The saturation field of the Hubbard model of poly(vinylidene ethynylene)

An infinite chain of C4H2 units is modelled by one π orbital on each of the sites A, B, C, D (carbon). Each cell's bonds, with the far end's cell offset in brackets, are of three types:
  α: C–D, with t = 3
  β: A–B, with t = 2.6
  γ: A–C, D–A(1), with t = 2.2
Coordination numbers are 3 for A, 1 for B, and 2 for C and D.

  H = −Σ_bonds t T_ij + Σ_sites (U/2) q_i²,

with T_ij = Σ_σ (c†_iσ c_jσ + h.c.) and q_i = n_i − 1. Here U = 6. Energies are in eV. There is n = 1 electron per site. A field adds −ω times the total Sᶻ. What is the least ω = ω_c at which the state with all spins up is a ground state?

Bounds are rounded outwards (lower ones down, upper ones up), and Lanczos's values of Δ up. Percentages come from the printed bounds.

A lower bound on ω_c. The polarized state cannot hop, and is an eigenstate of H with energy 0 per site. If one flipped spin changes H by Δ, a dilute gas of them wins for ω < −Δ. Apply 3 S⁻_A − S⁻_B − 3 S⁻_C + 3 S⁻_D, summed over the cells R with phase exp(ikR) at k = π. Lanczos's recursion from this state has the diagonal elements 0, 6, ≈5.9981, ≈5.9652, ≈5.7890 and squared couplings 55.76, ≈28.783, ≈32.086, ≈23.480. Numbers marked ≈ are rounded from exact fractions, which the later steps use. Two vectors give Δ = 3 − √(9 + 55.76) ≤ −5.0473, and further ones −5.8893, −6.1313 and −6.1906.
A larger basis has every configuration, up to translation, that H reaches in a few steps from a flip within one site. With 128 of them, the lowest Δ is about −5.303 at k = 0, −5.531 at π/6, −5.772 at π/3, −5.967 at π/2, −6.110 at 2π/3, −6.196 at 5π/6 and −6.225 at π. At k = π the proved bounds are:
steps | configurations | ω_c is at least
1 | 12 | 5.0481
2 | 22 | 5.9165
3 | 32 | 6.1406
4 | 42 | 6.1978
6 | 64 | 6.2229
9 | 96 | 6.2253
12 | 128 | 6.2254
The flip can also fall apart. A hole at k = π changes H by at most −2.3609, and a distant down electron at k = 0 by at most −2.3609, so ω_c ≥ 4.7218, which is no better.

An upper bound. Spread the terms of one cell of H − ωSᶻ over equivalent places in a cluster operator h, or in several (I, II, …). The whole is then a positive sum of symmetric copies of these, so if all spins up is lowest in each, it is an exact ground state. The table has the least ω for which this was proved, with each type of term's total shared equally and with the shares optimized. In equal sharing, each of several clusters counts once for every symmetric copy that it has per cell. The equivalent sites are C ~ D. Sites are named by position, so B1 is site B of cell 1.
row | sites | bonds | equal weights | optimized | excess over 6.2254 | seconds
(a) | C0 D0; A0 B0; A0 C0 | 1α; 1β; 1γ | 9.370 | 8.024 | 29% | 0.3
(b) | A0 C0 D0; A0 B0 C0 | 1α 1γ; 1β 1γ | 8.533 | 7.237 | 16% | 0.4
(c) | A0 B0 C0 D0 | 1α 1β 1γ | 8.203 | 7.078 | 14% | 0.1
(d) | C0 D0 A1 B1 C1 | 1α 1β 2γ | 7.938 | 6.733 | 8.2% | 0.3
(e) | C0 D0 A1 B1 C1 D1 | 2α 1β 2γ | 7.567 | 6.556 | 5.3% | 0.7
(f) | A0 C0 D0 A1 B1 C1 D1 | 2α 1β 3γ | 8.379 | 6.408 | 2.9% | 4

Row (a), with sites numbered from 1 as listed, has bonds α 12 in I, β 12 in II and γ 12 in III. At ω = 8.03, take
  h on I = −3 T_12 + 3.148(q_1² + q_2²)/2 − 9.264(Sᶻ_1 + Sᶻ_2)/2.
  h on II = −2.6 T_12 − 0.11 q_1² + 3 q_2² − 2.151 Sᶻ_1 − 8.03 Sᶻ_2.
  h on III = −4.4 T_12 + 3.11 q_1² + 2.852 q_2² − 5.879 Sᶻ_1 − 6.796 Sᶻ_2.
All spins up has −4.632, −5.0905 and −6.3375. With Sᶻ lower by ½, 1, 3/2, … the lowest levels exceed that by about 0.89, 0.003, 5.52, 9.26 on I; 0.002, 0.003, 6.48, 10.18 on II; 1.75, 0.005, 8.07, 12.68 on III. So ω_c ≤ 8.03. The table's 8.024 has a separate certificate, not shown, with less rounded coefficients.

Row (b) has bonds α 23, γ 12 in I and β 12, γ 13 in II. At ω = 7.24, take
  h on I = −3 T_23 − 4.375 T_12 + 3.089 q_1² + 6.348 q_2² − 0.337 q_3² − 4.885 Sᶻ_1 − 10.31 Sᶻ_2 − 4.127 Sᶻ_3.
  h on II = −2.6 T_12 − 0.025 T_13 − 0.089 q_1² + 3 q_2² − 0.011 q_3² − 2.355 Sᶻ_1 − 7.24 Sᶻ_2 − 0.043 Sᶻ_3.
All spins up has −9.661 and −4.819. The levels exceed that by about 0.48, 0.003, 2.06, 4.01, 14.09, 19.32 on I; 0.001, 0.002, 0.03, 0.07, 6.07, 9.64 on II. So ω_c ≤ 7.24. The table's 7.237 has a separate certificate.

Row (d) has bonds α 12, β 34, γ 23 35. At ω = 6.74, take
  h = −3 T_12 − 2.6 T_34 − 3.565 T_23 − 0.835 T_35 + 3 q_3² + 3 q_4² + 1.138 q_1² + 5.202 q_2² − 0.34 q_5² − 6.74 Sᶻ_3 − 6.74 Sᶻ_4 − 3.848 Sᶻ_1 − 8.533 Sᶻ_2 − 1.099 Sᶻ_5.
All spins up has −13.48. The levels exceed that by about 0.002, 0.006, 0.36, 1.14, 3.50, 4.78, 10.21, 13.11, 21.83, 26.96. So ω_c ≤ 6.74. The table's 6.733 has a separate certificate.

Row (e) has bonds α 12 56, β 34, γ 23 35. At ω = 6.56, take
  h = −3(T_12 + T_56)/2 − 2.6 T_34 − 4.4(T_23 + T_35)/2 + 3 q_3² + 3 q_4² + 0.367(q_1² + q_6²)/2 + 5.633(q_2² + q_5²)/2 − 6.56 Sᶻ_3 − 6.56 Sᶻ_4 − 3.934(Sᶻ_1 + Sᶻ_6)/2 − 9.186(Sᶻ_2 + Sᶻ_5)/2.
All spins up has −13.12. The levels exceed that by about 0.35, 0.003, 0.51, 0.71, 2.18, 3.10, 6.84, 8.95, 12.91, 14.93, 21.95, 26.24. So ω_c ≤ 6.56. The table's 6.556 has a separate certificate.

Row (f) is best, and equal weights reach only 7.567. Result: 6.2254 ≤ ω_c ≤ 6.408 eV. So no larger complex can lie more than 0.1826 per flip below the best of the trial states. The upper bound comes from row (f), by a separate certificate that is not shown.